Three-index conditions on a few orbitals: MgBH with Mg–B at 4.8 Å, (6e, 9o)

The model geometry is Cs, with these bond lengths in Å: Mg–B 2.40; B–H 1.24. Angle: H–B–Mg 108°. From there Mg–B is set to 4.8 Å, the pieces moving rigidly. H is the Coulomb Hamiltonian of 6 electrons in the 9 natural orbitals of a ¹A′ CASSCF/cc-pVDZ solution, with 6 inner orbitals (5 a′, 1 a″) kept full. This finite model is defined by its integrals in double precision, and its lower bounds say nothing about the continuum.

Orbitals (Cs labels; main atomic weights):
1 (a′): σ(B–H); H 1s 51%, B 2p 31%
2 (a′): σ(Mg–B); B 2s 45%, Mg 3s 36%
3 (a′): σ*(Mg–B); Mg 3s 64%, B 2s 25%
4 (a′): B 2p
5 (a″): B 2pπ
6 (a′): Mg 3p
7 (a″): Mg 3pπ
8 (a′): Mg 3p
9 (a′): σ*(B–H); H 1s 47%, B 2p 36%

The determinant Φ with occupations |222000000⟩ lies at −224.7328 hartree. E is H's lowest singlet eigenvalue, in millihartree (mEh) from there, and −E will be called the correlation energy. On which orbitals must T1 and T2′ be imposed to mend the DQG lower bound?

Energy bounds are rounded outwards (lower ones down, upper ones up). The gaps and percentages that follow come from the printed numbers.

⟨H⟩ is linear in the one- and two-electron density matrices (the moments), so its minimum under conditions that every state obeys is a lower bound, here certified in interval arithmetic. The minimizing moments are called the optimum. With annihilators a, occupations n = a†a and their total N, ⟨B†B⟩ ≥ 0 for any linear combination B of monomials aa (D), a†a† (Q) or a†a (G). For aaa (T1) or a†aa (T2), the three-electron terms cancel in ⟨B†B + BB†⟩ ≥ 0. T2′ is ⟨B†B + CC†⟩ ≥ 0, where C is of type a†aa and B adds single annihilators to it. The moments are spin-invariant, and obey the sum rules ⟨X(N − 6)⟩ = ⟨XS_z⟩ = 0 for X = 1 or a†a.

Full CI (1,316 ¹A′ functions) gives a state Ψ with the leading weights |222000000⟩ 0.849, |211020000⟩ 0.016, |211200000⟩ 0.014, |202200000⟩ 0.014, |202020000⟩ 0.013, |211000200⟩ 0.010 and occupations 1.982, 1.856, 1.848, 0.074, 0.073, 0.050, 0.050, 0.048, 0.019. Ψ proves E ≤ −85.8091 and is numerically exact, so a lower bound's gap to that is its own slack. DQG gives E ≥ −88.77 in 0.8 s, a gap of 2.9609 mEh, or 3.5% of the correlation energy.

Restricted to k orbitals, T1 and T2′ are matrices with one row for each operator, or k(2k² − k + 1) spin-adapted rows. The DQG optimum, with (uncertified) occupations 1.977, 1.849, 1.841, 0.081, 0.080, 0.050, 0.050, 0.049, 0.022, violates them by over 10⁻⁵ on 19 of the 36 pairs, 82 of the 84 triples and 126 of the 126 quadruples of orbitals. An eigenvalue is the least value of a condition's mean square over B with coefficients of norm 1. Each line below adds the conditions on one of the most violated sets to DQG, or on all sets of a size at once, as separate matrices.
orbitals | rows | lowest eigenvalue | E ≥ | DQG gap closed
{3,4} | 14 | −0.00082 | −88.77 | 0%
{2,8} | 14 | −0.00038 | −88.77 | 0%
{2,3,4} | 48 | −0.012 | −88.74 | 1.0%
{2,3,8} | 48 | −0.0087 | −88.73 | 1.4%
{2,3,7} | 48 | −0.0072 | −88.75 | 0.7%
{2,3,4,5} | 116 | −0.025 | −88.56 | 7.1%
{2,3,7,8} | 116 | −0.018 | −88.70 | 2.4%
{2,3,4,7} | 116 | −0.015 | −88.73 | 1.4%
{2,3,4,8} | 116 | −0.015 | −88.65 | 4.1%
all pairs | 504 | – | −88.75 | 0.7%
all triples | 4032 | – | −87.82 | 32%

Now grow the best of those quadruples, 2 [σ(Mg–B)], 3 [σ*(Mg–B)], 4 [B 2p] and 5 [B 2pπ], by adding each time the orbital that exposes the lowest eigenvalue. The DQG optimum violates T2′ on the set. Take B₁ = a†₂↓a₅↑a₄↓, B₂ = a†₄↑a₅↑a₃↑ and B₃ = a†₅↓a₄↓a₃↑ (braces are anticommutators).
rounded mean of | Ψ | DQG
{B₁†, B₁} = (1−n₂↓)n₄↓n₅↑ + n₂↓(1−n₄↓)(1−n₅↑) = n₂↓ − n₂↓n₄↓ − n₂↓n₅↑ + n₄↓n₅↑ | 0.9028 | 0.9112
{B₂†, B₂} = n₃↑(1−n₄↑)n₅↑ + (1−n₃↑)n₄↑(1−n₅↑) | 0.0364 | 0.0421
{B₃†, B₃} = n₃↑n₄↓(1−n₅↓) + (1−n₃↑)(1−n₄↓)n₅↓ | 0.0365 | 0.0322
{B₁†, B₂} = −[n₅↑ + (1−n₅↑)]a†₄↑a†₄↓a₃↑a₂↓ = −a†₄↑a†₄↓a₃↑a₂↓ | −0.0831 | −0.0708
{B₁†, B₃} = −[n₄↓ + (1−n₄↓)]a†₅↑a†₅↓a₃↑a₂↓ = −a†₅↑a†₅↓a₃↑a₂↓ | −0.0883 | −0.1037
{B₂†, B₃} = [n₃↑ + (1−n₃↑)]a†₅↑a†₅↓a₄↓a₄↑ = a†₅↑a†₅↓a₄↓a₄↑ | 0.0357 | 0.0370
For B = B₁ − 9B₂ + 12B₃, the last column gives ⟨B†B + BB†⟩ = 0.9112 + 81×0.0421 + 144×0.0322 + 18×0.0708 − 24×0.1037 − 216×0.0370 = −0.2483, against 0.7726 in Ψ. With 116 rows on {2,3,4,5} (1.1 s), E ≥ −88.56: 7.1% of the DQG gap is closed.

Adding orbital 1, 6, 7, 8 or 9 would expose an eigenvalue of −0.0087, −0.0025, −0.0015, −0.0048 or −0.0018, so 1 [σ(B–H)] is next. The previous optimum violates T2′ on the enlarged set. Take B₁ = a†₃↓a₂↑a₁↑, B₂ = a†₂↓a₃↑a₁↑ and B₃ = a†₁↓a₂↑a₁↑.
rounded mean of | Ψ | optimum
{B₁†, B₁} = n₁↑n₂↑(1−n₃↓) + (1−n₁↑)(1−n₂↑)n₃↓ = n₃↓ + n₁↑n₂↑ − n₁↑n₃↓ − n₂↑n₃↓ | 0.0392 | 0.0341
{B₂†, B₂} = n₁↑(1−n₂↓)n₃↑ + (1−n₁↑)n₂↓(1−n₃↑) | 0.0351 | 0.0309
{B₃†, B₃} = n₁↑(1−n₁↓)n₂↑ + (1−n₁↑)n₁↓(1−n₂↑) | 0.0002 | 0.0001
{B₁†, B₂} = −[n₁↑ + (1−n₁↑)]a†₂↑a†₂↓a₃↓a₃↑ = −a†₂↑a†₂↓a₃↓a₃↑ | −0.0313 | −0.0212
{B₁†, B₃} = −[n₁↑n₂↑ − (1−n₁↑)(1−n₂↑)]a†₁↓a₃↓ = (1 − n₁↑ − n₂↑)a†₁↓a₃↓ | 0.0004 | −0.0020
{B₂†, B₃} = [n₁↑ + (1−n₁↑)]a†₁↓a†₃↑a₂↓a₂↑ = a†₁↓a†₃↑a₂↓a₂↑ | −0.0007 | −0.0033
For B = B₁ + B₂ + 3B₃, the last column gives ⟨B†B + BB†⟩ = 0.0341 + 0.0309 + 9×0.0001 − 2×0.0212 − 6×0.0020 − 6×0.0033 = −0.0083, against 0.0117 in Ψ. With 230 rows on {1,2,3,4,5} (1.2 s), E ≥ −88.00: 26% of the DQG gap is closed.

Adding orbital 6, 7, 8 or 9 would expose an eigenvalue of −0.0068, −0.0019, −0.0071 or −0.0070, so 8 [Mg 3p] is next. The previous optimum violates T2′ on the enlarged set. Take B₁ = a†₃↓a₈↑a₂↑ and B₂ = a†₈↓a₈↑a₄↑.
rounded mean of | Ψ | optimum
{B₁†, B₁} = n₂↑(1−n₃↓)n₈↑ + (1−n₂↑)n₃↓(1−n₈↑) = n₃↓ − n₂↑n₃↓ + n₂↑n₈↑ − n₃↓n₈↑ | 0.04212 | 0.03831
{B₂†, B₂} = n₄↑n₈↑(1−n₈↓) + (1−n₄↑)(1−n₈↑)n₈↓ | 0.00010 | −0.00002
{B₁†, B₂} = [n₈↑ + (1−n₈↑)]a†₂↑a†₈↓a₄↑a₃↓ = a†₂↑a†₈↓a₄↑a₃↓ | −0.00123 | −0.00307
The last column's −0.00002 for B₂ is already impossible, and the cross term makes it worse. For B = B₁ + 8B₂, ⟨B†B + BB†⟩ = 0.03831 − 64×0.00002 − 16×0.00307 = −0.01209, against 0.02884 in Ψ. With 402 rows on {1,2,3,4,5,8} (1.6 s), E ≥ −87.679: 37% of the DQG gap is closed.

Adding orbital 6, 7 or 9 would expose an eigenvalue of −0.0095, −0.0032 or −0.0068, so 6 [Mg 3p] is next. The previous optimum violates T1 on the enlarged set. Take B₁ = a₃↓a₃↑a₁↑, B₂ = a₃↑a₂↓a₁↑, B₃ = a₃↓a₂↑a₁↑ and B₄ = a₆↓a₆↑a₁↑.
rounded mean of | Ψ | optimum
{B₁†, B₁} = n₁↑n₃↑n₃↓ + (1−n₁↑)(1−n₃↑)(1−n₃↓) = 1 − n₁↑ − n₃↑ − n₃↓ + n₁↑n₃↑ + n₁↑n₃↓ + n₃↑n₃↓ | 0.8850 | 0.8968
{B₂†, B₂} = n₁↑n₂↓n₃↑ + (1−n₁↑)(1−n₂↓)(1−n₃↑) | 0.8810 | 0.8903
{B₃†, B₃} = n₁↑n₂↑n₃↓ + (1−n₁↑)(1−n₂↑)(1−n₃↓) | 0.8809 | 0.8903
{B₄†, B₄} = n₁↑n₆↑n₆↓ + (1−n₁↑)(1−n₆↑)(1−n₆↓) | 0.0334 | 0.0193
{B₁†, B₂} = −[n₁↑n₃↑ − (1−n₁↑)(1−n₃↑)]a†₃↓a₂↓ = (1 − n₁↑ − n₃↑)a†₃↓a₂↓ | 0.0093 | 0.0111
{B₁†, B₃} = [n₁↑n₃↓ − (1−n₁↑)(1−n₃↓)]a†₃↑a₂↑ = −(1 − n₁↑ − n₃↓)a†₃↑a₂↑ | −0.0096 | −0.0113
{B₁†, B₄} = [n₁↑ + (1−n₁↑)]a†₃↑a†₃↓a₆↓a₆↑ = a†₃↑a†₃↓a₆↓a₆↑ | −0.1000 | −0.1001
{B₂†, B₃} = [n₁↑ + (1−n₁↑)]a†₂↓a†₃↑a₃↓a₂↑ = a†₂↓a†₃↑a₃↓a₂↑ | −0.0311 | −0.0287
{B₂†, B₄} = [n₁↑ + (1−n₁↑)]a†₂↓a†₃↑a₆↓a₆↑ = a†₂↓a†₃↑a₆↓a₆↑ | −0.0710 | −0.0713
{B₃†, B₄} = [n₁↑ + (1−n₁↑)]a†₂↑a†₃↓a₆↓a₆↑ = a†₂↑a†₃↓a₆↓a₆↑ | 0.0710 | 0.0713
For B = B₁ + B₂ − B₃ + 11B₄, the last column gives ⟨B†B + BB†⟩ = 0.8968 + 0.8903 + 0.8903 + 121×0.0193 + 2×0.0111 + 2×0.0113 − 22×0.1001 + 2×0.0287 − 22×0.0713 − 22×0.0713 = −0.2245, against 1.4643 in Ψ.
The previous optimum violates T2′ on the enlarged set. Take B₁ = a†₆↓a₃↑a₁↑, B₂ = a†₆↓a₂↑a₁↑ and B₃ = a†₃↓a₆↑a₁↑.
rounded mean of | Ψ | optimum
{B₁†, B₁} = n₁↑n₃↑(1−n₆↓) + (1−n₁↑)(1−n₃↑)n₆↓ = n₆↓ + n₁↑n₃↑ − n₁↑n₆↓ − n₃↑n₆↓ | 0.9077 | 0.9191
{B₂†, B₂} = n₁↑n₂↑(1−n₆↓) + (1−n₁↑)(1−n₂↑)n₆↓ | 0.9043 | 0.9149
{B₃†, B₃} = n₁↑(1−n₃↓)n₆↑ + (1−n₁↑)n₃↓(1−n₆↑) | 0.0252 | 0.0126
{B₁†, B₂} = [n₁↑(1−n₆↓) − (1−n₁↑)n₆↓]a†₃↑a₂↑ = (n₁↑ − n₆↓)a†₃↑a₂↑ | −0.0108 | −0.0137
{B₁†, B₃} = −[n₁↑ + (1−n₁↑)]a†₃↑a†₃↓a₆↓a₆↑ = −a†₃↑a†₃↓a₆↓a₆↑ | 0.1000 | 0.1001
{B₂†, B₃} = −[n₁↑ + (1−n₁↑)]a†₂↑a†₃↓a₆↓a₆↑ = −a†₂↑a†₃↓a₆↓a₆↑ | −0.0710 | −0.0713
For B = B₁ − B₂ − 9B₃, the last column gives ⟨B†B + BB†⟩ = 0.9191 + 0.9149 + 81×0.0126 + 2×0.0137 − 18×0.1001 − 18×0.0713 = −0.2032, against 0.7968 in Ψ. With 644 rows on {1,2,3,4,5,6,8} (2.7 s), E ≥ −87.293: 50% of the DQG gap is closed.

Adding orbital 7 or 9 would expose an eigenvalue of −0.0059 or −0.0065, so 9 [σ*(B–H)] is next. The previous optimum violates T1 on the enlarged set. For B = a₉↓a₅↑a₁↑, {B†, B} = n₁↑n₅↑n₉↓ + (1−n₁↑)(1−n₅↑)(1−n₉↓) = 1 − n₁↑ − n₅↑ − n₉↓ + n₁↑n₅↑ + n₁↑n₉↓ + n₅↑n₉↓ has the mean 0.0002 in Ψ, but −0.0010 in that optimum.
The previous optimum violates T2′ on the enlarged set. For B = a†₂↓a₉↓a₁↑, {B†, B} = n₁↑(1−n₂↓)n₉↓ + (1−n₁↑)n₂↓(1−n₉↓) = n₂↓ − n₁↑n₂↓ + n₁↑n₉↓ − n₂↓n₉↓ has the mean 0.0005 in Ψ, but −0.0010 in that optimum. With 968 rows on {1,2,3,4,5,6,8,9} (9.5 s), E ≥ −85.9543: 95% of the DQG gap is closed.

Orbital 7 [Mg 3pπ] comes last. With 1,386 rows on {1,2,3,4,5,6,7,8,9} (20 s), E ≥ −85.8219: 99.6% of the DQG gap is closed, and 0.0128 mEh (0.015% of the correlation energy) is left.

So 7 of the 9 orbitals, with 46% of the rows, bring 50% of what all 9 gain.